Spin-polarized electrons in the n = 0 Landau level at ν = 2/3 with finite-thickness Coulomb repulsion: bounds in the thermodynamic limit

Spin-polarized electrons are restricted to the n = 0 Landau level of the infinite plane, at filling ν = 2/3. In units of the magnetic length ℓ and e²/ℓ, the potential's Fourier transform is 2πf(q)/q with f = (8 + 18 q + 12 q²)/[8(1 + 2 q)³], the level's form factor is F(q) exp(−q²/4) with F = 1, and a uniform background cancels the q = 0 term. Bound e, the least energy per particle of a translation-invariant state.

Bounds are rounded outwards (lower ones down, upper ones up). Gaps come from the printed numbers.

A full level has the exchange energy −X, with X = ½∫ f F² exp(−q²/2) dq ≈ 0.200856 (rounded up), and uniform Hartree–Fock has e₀ = −νX ≈ −0.13390. Fourier components b_G of the local filling add Σ b_G² U(G)/(2ν), where U is the direct minus the exchange potential. These periodic states (the crystals are triangular), averaged over translations, bound e from above. Each shows its first shells with |b_G| > 0.002, with U at the unrounded G, and r collects the other shells and the rounding.
Stripes of wave number 1.35, G ≈ 1.35, 2.70, 5.40: e₀ + (3/4)·[2·0.276²·(−0.299) + 2·0.138²·(−0.247) + 2·0.069²·(−0.153) + r] ≤ −0.177, with r ≈ −0.0011.
Hole crystal, G ≈ 1.56, 2.69, 3.11: e₀ + (3/4)·[6·0.182²·(−0.301) + 6·0.055²·(−0.247) + 6·0.029²·(−0.226) + r] ≤ −0.18303, with r ≈ −7×10⁻⁵.
Two-hole bubbles, G ≈ 1.10, 1.90, 2.20: e₀ + (3/4)·[6·0.172²·(−0.277) + 6·0.013²·(−0.290) + 6·0.021²·(−0.274) + r] ≤ −0.178, with r ≈ −0.009.
Three-hole bubbles, G ≈ 0.90, 1.56, 1.80: e₀ + (3/4)·[6·0.170²·(−0.226) + 6·0.006²·(−0.301) + 6·0.027²·(−0.294) + r] ≤ −0.171, with r ≈ −0.01.

The pair projector on relative angular momentum m has the Fourier transform 4π L_m(q²) exp(−q²/2), with Laguerre's L_m. A positive-definite interaction costs at least its Hartree energy less its self-energy, which for that projector is ν − (−1)^m per particle. Pairs with even m don't occur, so their energies can be changed freely, and the others can be lowered. So add any pair energies w_m with w_m ≤ 0 for odd m and P(q) = f F² + 2q Σ w_m L_m(q²) ≥ 0 for q ≥ 0. As hole pairs can't be negative, the number of pairs per particle at each odd m is also at least 2(2ν − 1)/ν = 1. Then e ≥ −X − (1/3) Σ_even w_m + (2/3) Σ_odd w_m.
With w₀, …, w₂ = −0.05, −0.01, 0, Σ w_m L_m(x) = −0.06 + 0.01 x, at x = q². An exact root count shows P ≥ 0, with a local minimum of 0.0017 at q ≈ 1.73. So e ≥ −0.200856 + (−1/3)·(−0.05) + (2/3)·(−0.01) ≥ −0.19086.
With w₀, …, w₄ = −0.0614, −0.0148, −0.0027, 0, 0.0005, Σ w_m L_m(x) = −0.0784 + 0.0182 x + 0.0003 x²/2! − 0.002 x³/3! + 0.0005 x⁴/4!, at x = q². An exact root count shows P ≥ 0, with local minima of 0.00023 at q ≈ 1.59 and 0.0092 at q ≈ 3.02. So e ≥ −0.200856 + (−1/3)·(−0.0636) + (2/3)·(−0.0148) ≥ −0.18953.

The table gives the best such bound, with w_m to six places, as more m are used, so its rows are separate certificates that can beat the more coarsely rounded working above. It also describes the dual optimum (uncertified): the rings where P = 0, which carry all its structure factor, and its pairs per particle in each channel, which would be 4/3 without correlations.
m ≤ | e ≥ | gap | first rings, q | pairs, m = 1, 3, … | time
0 | −0.20086 | 36% | – | – | 0.1 s
2 | −0.19070 | 16% | 1.73 | 1.00 | 0.1 s
4 | −0.18947 | 13% | 1.59, 3.08 | 1.00, 1.00 | 0.2 s
6 | −0.18947 | 13% | 1.59, 3.08 | 1.00, 1.00, 2.60 | 0.2 s
8 | −0.18947 | 13% | 1.59, 3.08 | 1.00, 1.00, 2.60, 1.23 | 0.2 s
12 | −0.18934 | 13% | 1.57, 2.63, 3.21 | 1.00, 1.07, 2.34, 1.12 | 0.3 s
20 | −0.18928 | 13% | 1.55, 2.25, 2.88 | 1.00, 1.10, 2.24, 1.23 | 0.6 s
32 | −0.18927 | 13% | 1.55, 2.14, 2.59 | 1.00, 1.10, 2.21, 1.25 | 0.8 s
So −0.18927 ≤ e ≤ −0.18303, with the lower bound from the row m ≤ 32, whose own certificate isn't printed. Gaps are shares of e₀ − (−0.18303) = 0.04913, and include the trial state's error.

Other fillings, with m ≤ 20:
ν | e ≥ | e ≤ | best state tried
1/6 | −0.15468 | −0.14892 | electron crystal
1/4 | −0.16863 | −0.15941 | electron crystal
1/3 | −0.17771 | −0.16521 | electron crystal
2/5 | −0.18281 | −0.16829 | electron crystal
1/2 | −0.18851 | −0.17194 | electron crystal